Hydrogen in a hard sphere with a square-planar field and a magnetic field

In atomic units and without spin, H = ½(p + A)² − 1/r + 0.0004(x⁴ − 6x²y² + y⁴), with A = 0.1(−y, x, 0), in the continuum ball r < 6, with ψ = 0 at its wall. Enclose E, the lowest level with L_z ≡ 0 mod 4 and odd parity in z. Levels are counted within that sector.

Bounds are rounded outwards (lower ones and floors down, upper ones up). Gaps come from the printed numbers.

Split off U = 0.0004(x⁴ − 6x²y² + y⁴) + 0.005(x² + y²), which is at least −0.5184 in the ball. The rest, including 0.1L_z, separates, and local energies bound its first levels:
level | orbital (m) | at least | with U = −0.5184
1 | 2p (0) | −0.0556 | −0.5740
2 | 4f (0) | 0.4215 | −0.0969
3 | 3p (0) | 0.4215 | −0.0969
4 | 6h (−4) | 0.5829 | 0.0645
5 | 6h (0) | 0.9829 | 0.4645

Try f = r(6 − r)Y(1, 0), where Y(ℓ, m) are normalized spherical harmonics with Condon–Shortley signs.
  (x⁴ − 6x²y² + y⁴)Y(1, 0) = r⁴[(4√2310/1155)Y(5, 4) + (4√2310/1155)Y(5, −4)], and ⟨r⁴⟩ = 3024/11.
  (x² + y²)Y(1, 0) = r²[(2/5)Y(1, 0) − (2√21/35)Y(3, 0)], and ⟨r²⟩ = 15.
With ⟨½p²⟩ = 7/24 and ⟨1/r⟩ = 7/24, E ≤ 7/24 − 7/24 + 0.03 ≤ 0.0300, and the variance is 0.05003. Temple's bound E ≥ ⟨H⟩ − variance/(ρ − ⟨H⟩) needs a floor ρ under level 2 but above ⟨H⟩, and −0.0969 is too low.

To raise it, replace U by sU − 0.5184(1 − s), so that every level rises with s. A floor ρ for one level then stays valid at larger s. There, each negative root of (H − ρ)v = μ(H − ρ)²v in a basis gives a floor ρ + 1/μ for one of the levels below (Lehmann). With 144 polynomials, and each s chosen beforehand from their Ritz values:
s | floor used | new floors, from level 1 | seconds, given the matrices
0.65 | 0.4645 for level 5 | −0.2239, 0.2500, 0.2682, 0.4510 | 0.007
0.95 | 0.4510 for level 4 | −0.0626, 0.4100, 0.4342 | 0.006
With ρ = 0.4100 as the floor for level 2, the single function f gives E ≥ 0.03000 − 0.05003/0.38 ≥ −0.11. Two orthogonal functions, each normalized, do better:
function | row of H | row of H² | coefficient
r(6 − r)Y(1, 0) | 0.0300, 0.1861 | 0.05093, 0.18926 | 5
r(6 − r)(r − 15/4)Y(1, 0) | 0.1861, 0.5618 | 0.18926, 0.83543 | −1
That mixture has ⟨H⟩ ≈ −0.5492/26 ≈ −0.0211, ⟨H²⟩ ≈ 0.21608/26 ≈ 0.00831 and variance 0.00786, so −0.040 ≤ E ≤ −0.021.

Lehmann's lower bound is Temple's for the best mixture. Here it and Ritz's upper bound use polynomials in r, x, y and z that vanish at the wall, and Δ ≈ 0.472 is the distance to level 2.
degree | functions | Lehmann from 0.4100 | Ritz | gap/Δ | seconds, given the matrices
2 | 1 | −0.11 | 0.04 | 0.32 | 0.003
3 | 2 | −0.040 | −0.028 | 0.025 | 0.003
4 | 4 | −0.0372 | −0.0349 | 0.0049 | 0.004
5 | 6 | −0.03611 | −0.03530 | 0.0017 | 0.003
6 | 11 | −0.03595 | −0.03559 | 7.6e-4 | 0.003
8 | 24 | −0.0357044 | −0.0356989 | 1.2e-5 | 0.004
10 | 45 | −0.0357024 | −0.0356996 | 5.9e-6 | 0.005
12 | 76 | −0.035700031 | −0.035700018 | 2.8e-8 | 0.007
The first floor, −0.0969, is below E itself.

The best function has ⟨x⁴ − 6x²y² + y⁴⟩ ≈ −1.97 (f has 0) and ⟨x² + y²⟩ ≈ 3.92 (f has 6.00), and its largest weights are 0.9986 on Y(1, 0), 8.8e-4 on Y(3, 0), 3.8e-4 on Y(5, −4), 8.3e-5 on Y(5, 4) and 1.6e-6 on Y(5, 0) (uncertified).

Scaling the applied fields:
factor | steps in s | level 2's floor before | after | lower | upper
0.1 | 1 | 0.3696 | 0.4216 | −0.055350 | −0.055349
0.3 | 1 | 0.2659 | 0.4229 | −0.053706 | −0.053705
0.7 | 2 | 0.0586 | 0.4290 | −0.045639 | −0.045638
1 | 2 | −0.0969 | 0.4100 | −0.035701 | −0.035700
1.3 | 3 | −0.2525 | 0.4467 | −0.022817 | −0.022816